Ising triangular tube, with J₁, J₂ and h

Each cell of an infinite triangular tube has spins a, b and c, each ±1. A prime marks a spin of the previous cell. The energy is the sum over cells of w = J₁(ab + bc + ac) + J₂(aa′ + bb′ + cc′) − h(a + b + c). Bound the least energy per cell, E₀, over all sequences, for (J₁, J₂, h) = (−1, 3, 5), (2, 3, 6) and (1, 2, 6).

A sequence is a walk v → v′ on 8 states, the last cell, and w(x) is the cost of appending x. For any function u, u(v′) − u(v) telescopes, so E₀ ≥ min [w + u(v′) − u(v)] over all steps. Any cycle's mean cost is an upper bound, and the best u reaches the minimum mean cycle.

For (−1, 3, 5), no step is cheaper than appending +++ to −−−, so E₀ ≥ −3 − 9 − 15 = −27. Let fₖ(v) = min [w + fₖ₋₁(v′)], with f₀ = 0, be the least cost of k steps from v.

v | w(+++) | w(++−) | w(+−+) | w(+−−) | w(−++) | w(−+−) | w(−−+) | w(−−−) | f₁ | f₂ | f₃ | f₄
+++ | −9 | −1 | −1 | 3 | −1 | 3 | 3 | 3 | −9 | −24 | −33 | −48
++− | −15 | 5 | −7 | 9 | −7 | 9 | −3 | 9 | −15 | −24 | −39 | −48
+−+ | −15 | −7 | 5 | 9 | −7 | −3 | 9 | 9 | −15 | −24 | −39 | −48
+−− | −21 | −1 | −1 | 15 | −13 | 3 | 3 | 15 | −21 | −30 | −45 | −54
−++ | −15 | −7 | −7 | −3 | 5 | 9 | 9 | 9 | −15 | −24 | −39 | −48
−+− | −21 | −1 | −13 | 3 | −1 | 15 | 3 | 15 | −21 | −30 | −45 | −54
−−+ | −21 | −13 | −1 | 3 | −1 | 3 | 15 | 15 | −21 | −30 | −45 | −54
−−− | −27 | −7 | −7 | 9 | −7 | 9 | 9 | 21 | −27 | −36 | −51 | −60

Cutting the walk into free pieces of k steps gives E₀ ≥ min fₖ/k = −27, −18, −17, −15. Karp's algorithm finds the cycle (+++ −−−), which gives E₀ ≤ −12, leaving gaps of 45%, 18%, 15%, 9.1%. Gaps are relative to the full range of the energy per cell, from the minimum to the maximum mean cycle, 33. Take u = min [fₖ + 12k] over k = 0 to 4. Then no excess Δ = w + u(v′) − u(v) + 12 is negative:

v | u | Δ(+++) | Δ(++−) | Δ(+−+) | Δ(+−−) | Δ(−++) | Δ(−+−) | Δ(−−+) | Δ(−−−)
+++ | 0 | 3 | 8 | 8 | 6 | 8 | 6 | 6 | 0
++− | −3 | 0 | 17 | 5 | 15 | 5 | 15 | 3 | 9
+−+ | −3 | 0 | 5 | 17 | 15 | 5 | 3 | 15 | 9
+−− | −9 | 0 | 17 | 17 | 27 | 5 | 15 | 15 | 21
−++ | −3 | 0 | 5 | 5 | 3 | 17 | 15 | 15 | 9
−+− | −9 | 0 | 17 | 5 | 15 | 17 | 27 | 15 | 21
−−+ | −9 | 0 | 5 | 17 | 15 | 17 | 15 | 27 | 21
−−− | −15 | 0 | 17 | 17 | 27 | 17 | 27 | 27 | 33

Δ vanishes along −−− → +++ → −−−, which repeats (+++ −−−), so E₀ = 3J₁ − 3J₂ = −12. No other cycle ties. A cheapest fault, …(+++ −−−) +++ +++ −−− (+++ −−−)…, pays 3 on +++ → +++. Now vary h ≥ 0 alone. As E₀ is concave, certificates at the crossings and limits (not shown) prove the whole table.

a ground state | E₀ | range
(+++ −−−) | −12 | 0 ≤ h ≤ 6
(+++) | 6 − 3h | h ≥ 6

For (2, 3, 6), no step is cheaper than appending +++ to −−−, so E₀ ≥ 6 − 9 − 18 = −21.

v | w(+++) | w(++−) | w(+−+) | w(+−−) | w(−++) | w(−+−) | w(−−+) | w(−−−) | f₁ | f₂ | f₃ | f₄
+++ | −3 | −5 | −5 | 1 | −5 | 1 | 1 | 15 | −5 | −16 | −27 | −38
++− | −9 | 1 | −11 | 7 | −11 | 7 | −5 | 21 | −11 | −22 | −33 | −44
+−+ | −9 | −11 | 1 | 7 | −11 | −5 | 7 | 21 | −11 | −22 | −33 | −44
+−− | −15 | −5 | −5 | 13 | −17 | 1 | 1 | 27 | −17 | −28 | −39 | −50
−++ | −9 | −11 | −11 | −5 | 1 | 7 | 7 | 21 | −11 | −22 | −33 | −44
−+− | −15 | −5 | −17 | 1 | −5 | 13 | 1 | 27 | −17 | −28 | −39 | −50
−−+ | −15 | −17 | −5 | 1 | −5 | 1 | 13 | 27 | −17 | −28 | −39 | −50
−−− | −21 | −11 | −11 | 7 | −11 | 7 | 7 | 33 | −21 | −26 | −37 | −48

So E₀ ≥ min fₖ/k = −21, −14, −13, −25/2. Karp's algorithm finds the cycle (++− +−+), which gives E₀ ≤ −11, leaving gaps of 23%, 6.8%, 4.5%, 3.4%. Gaps are relative to the full range, 44. Take u = min [fₖ + 11k] over k = 0 to 4. Then no excess Δ = w + u(v′) − u(v) + 11 is negative:

v | u | Δ(+++) | Δ(++−) | Δ(+−+) | Δ(+−−) | Δ(−++) | Δ(−+−) | Δ(−−+) | Δ(−−−)
+++ | 0 | 8 | 6 | 6 | 6 | 6 | 6 | 6 | 16
++− | 0 | 2 | 12 | 0 | 12 | 0 | 12 | 0 | 22
+−+ | 0 | 2 | 0 | 12 | 12 | 0 | 0 | 12 | 22
+−− | −6 | 2 | 12 | 12 | 24 | 0 | 12 | 12 | 34
−++ | 0 | 2 | 0 | 0 | 0 | 12 | 12 | 12 | 22
−+− | −6 | 2 | 12 | 0 | 12 | 12 | 24 | 12 | 34
−−+ | −6 | 2 | 0 | 12 | 12 | 12 | 12 | 24 | 34
−−− | −10 | 0 | 10 | 10 | 22 | 10 | 22 | 22 | 44

Δ vanishes along +−+ → ++− → +−+, which repeats (++− +−+), so E₀ = −J₁ − J₂ − h = −11. Other cycles, such as (++− −++), (++− −−+), (+−+ −++) and (+−+ −+−), have no excess either. In all, 12 steps on 6 states lie on such cycles. The largest eigenvalue of their adjacency matrix is the root 2.4142 of x² − 2x − 1, whose logarithm, 0.881, is the residual entropy per cell. Now vary h ≥ 0 alone.

a ground state | E₀ | range
(++− −−+) | −11 | 0 ≤ h ≤ 6
(++− +−+) | −5 − h | 6 ≤ h ≤ 10
(+++) | 15 − 3h | h ≥ 10

For (1, 2, 6), no step is cheaper than appending +++ to −−−, so E₀ ≥ 3 − 6 − 18 = −21.

v | w(+++) | w(++−) | w(+−+) | w(+−−) | w(−++) | w(−+−) | w(−−+) | w(−−−) | f₁ | f₂ | f₃ | f₄
+++ | −9 | −5 | −5 | 3 | −5 | 3 | 3 | 15 | −9 | −18 | −27 | −36
++− | −13 | −1 | −9 | 7 | −9 | 7 | −1 | 19 | −13 | −22 | −31 | −40
+−+ | −13 | −9 | −1 | 7 | −9 | −1 | 7 | 19 | −13 | −22 | −31 | −40
+−− | −17 | −5 | −5 | 11 | −13 | 3 | 3 | 23 | −17 | −26 | −35 | −44
−++ | −13 | −9 | −9 | −1 | −1 | 7 | 7 | 19 | −13 | −22 | −31 | −40
−+− | −17 | −5 | −13 | 3 | −5 | 11 | 3 | 23 | −17 | −26 | −35 | −44
−−+ | −17 | −13 | −5 | 3 | −5 | 3 | 11 | 23 | −17 | −26 | −35 | −44
−−− | −21 | −9 | −9 | 7 | −9 | 7 | 7 | 27 | −21 | −30 | −39 | −48

So E₀ ≥ min fₖ/k = −21, −15, −13, −12. Karp's algorithm finds the cycle (+++), which gives E₀ ≤ −9, leaving gaps of 33%, 17%, 11%, 8.3%. Gaps are relative to the full range, 36. Take u = min [fₖ + 9k] over k = 0 to 4. Then no excess Δ = w + u(v′) − u(v) + 9 is negative:

v | u | Δ(+++) | Δ(++−) | Δ(+−+) | Δ(+−−) | Δ(−++) | Δ(−+−) | Δ(−−+) | Δ(−−−)
+++ | 0 | 0 | 0 | 0 | 4 | 0 | 4 | 4 | 12
++− | −4 | 0 | 8 | 0 | 12 | 0 | 12 | 4 | 20
+−+ | −4 | 0 | 0 | 8 | 12 | 0 | 4 | 12 | 20
+−− | −8 | 0 | 8 | 8 | 20 | 0 | 12 | 12 | 28
−++ | −4 | 0 | 0 | 0 | 4 | 8 | 12 | 12 | 20
−+− | −8 | 0 | 8 | 0 | 12 | 8 | 20 | 12 | 28
−−+ | −8 | 0 | 0 | 8 | 12 | 8 | 12 | 20 | 28
−−− | −12 | 0 | 8 | 8 | 20 | 8 | 20 | 20 | 36

Δ vanishes along +++ → +++, which repeats (+++), so E₀ = 3J₁ + 3J₂ − 3h = −9. Other cycles, such as (+++ ++−), (+++ +−+), (+++ −++) and (++− +−+), have no excess either. In all, 13 steps on 4 states lie on such cycles. The largest eigenvalue of their adjacency matrix is the root 3.3028 of x² − 3x − 1, whose logarithm, 1.195, is the residual entropy per cell. Now vary h ≥ 0 alone.

a ground state | E₀ | range
(++− −−+) | −7 | 0 ≤ h ≤ 4
(++− +−+) | −3 − h | 4 ≤ h ≤ 6
(+++) | 9 − 3h | h ≥ 6